Sharing out the kinetic energy in LiH₆⁸⁺ as a centred trigonal prism

Nucleus 1 (charge 3) is at (0,0,0); nuclei 2–4 (charge 1) are at height z = 1.2, 0.6 from the z axis, at azimuths 0°, 120° and 240°; nuclei 5–7 (charge 1) are at height z = −1.2, 0.6 from the z axis, at azimuths 0°, 120° and 240°. They are held fixed. An electron in ℝ³, at distances r₁, …, r₇ from them, has H = −½Δ − 3/r₁ − 1/r₂ − … − 1/r₇ in atomic units. How well do fragments of fewer than 7 nuclei bound its ground energy E from below?

Bounds are rounded outwards (lower ones down, upper ones up). Gaps, and the percentages of them closed, come from the printed bounds.

The point group D₃h makes the sites within {2–7} equivalent. The distances are
site | to 1 | to 2 | to 3 | to 4 | to 5 | to 6 | to 7
1 | 0 | 1.34 | 1.34 | 1.34 | 1.34 | 1.34 | 1.34
2 | 1.34 | 0 | 1.04 | 1.04 | 2.4 | 2.62 | 2.62

If H is an average of Hamiltonians with charges on fewer sites, E is at least the average of their ground energies, since H's ground state is a trial state for each of these fragments. If each fragment's weight is shared among its images under D₃h, it's enough to match the total charges 3 on {1} and 6 on {2–7}. Single atoms do best with charge 9 each and the weights 1/3 and 2/3, which gives E ≥ −40.5. For more sites, a search with linear programs picks weights, and charges in steps of 0.5. Beyond pairs it skips some sets of sites, favouring the most spread out. Pairs are certified in spheroidal coordinates, larger fragments by Birman–Schwinger.

With nearest-neighbour pairs:
−½Δ − 4.5/r₁ − 4.5/r₂ (sites 1.34 apart) ≥ −13.72, weight 2/3
−½Δ − 4.5/r₂ − 4.5/r₃ (sites 1.04 apart) ≥ −15.07, weight 1/3
The charges add up: (2/3)(4.5) = 3 on {1}; (2/3)(4.5) + (1/3)(9) = 6 on {2–7}. So E ≥ −(2/3)(13.72) − (1/3)(15.07) ≥ −14.17.

With all pairs:
−½Δ − 4.5/r₁ − 4.5/r₂ (sites 1.34 apart) ≥ −13.72, weight 2/3
−½Δ − 4.5/r₂ − 4.5/r₆ (sites 2.62 apart) ≥ −11.85, weight 1/3
The charges add up: (2/3)(4.5) = 3 on {1}; (2/3)(4.5) + (1/3)(9) = 6 on {2–7}. So E ≥ −(2/3)(13.72) − (1/3)(11.85) ≥ −13.10.

With triples:
−½Δ − 3/r₁ − 3/r₂ − 3/r₆ (sites 1.34, 1.34, 2.62 apart) ≥ −9.14, weight 1
Its images average to H, so E ≥ −9.14.

With quadruples:
−½Δ − 3/r₁ − 1.5/r₂ − 2/r₃ − 2.5/r₇ (sites 1.34, 1.34, 1.34, 1.04, 2.62, 2.62 apart) ≥ −9.09, weight 1
Its images average to H, so E ≥ −9.09.

All 7 nuclei together, with 17 Sturmian shells each, give −9.003 ≤ E ≤ −8.970 in 4.9 s. Gaps are measured from −8.970.
fragments | site sets tried | lower | gap/(−E) | previous gap closed | added time
atoms | 2 | −40.5 | 352% | – | –
nearest-neighbour pairs | 2 | −14.17 | 58% | 84% | 0.2 s
all pairs | 4 | −13.10 | 46% | 21% | 0.3 s
triples | 5 | −9.14 | 1.9% | 96% | 10 s
quadruples | 5 | −9.09 | 1.3% | 29% | 17 s
About 48% of the last gap is slack in the fragments' own floors, judging by uncertified energies.

By weight, the chosen pairs are 1.77 apart, against 1.77 over all 21 pairs. Searching again without one pair and its equivalents takes −13.10 to −19.15 for {1,2} and −13.15 for {2,6}. The pair bound lets each fragment choose its own state, with these uncertified moments:
state | ⟨−½Δ⟩ | ⟨1/r⟩ at 1 | ⟨1/r⟩ at 2–7
{1,2}, charges 4.5, 4.5 | 9.30 | 2.56 | 2.56
{2,6}, charges 4.5, 4.5 | 10.1 | – | 2.44
all 7 | 4.5 | 2.98 | 0.753
On average they pay 9.57 of kinetic energy for 22.7 of attraction, where the real state pays 4.5 for 13.5.

The nuclei repel by at least 22.73, so the −14.17 from nearest-neighbour pairs, unlike the atoms' bound, puts this geometry above −4.5, the energy of Li²⁺ and 6 distant bare nuclei.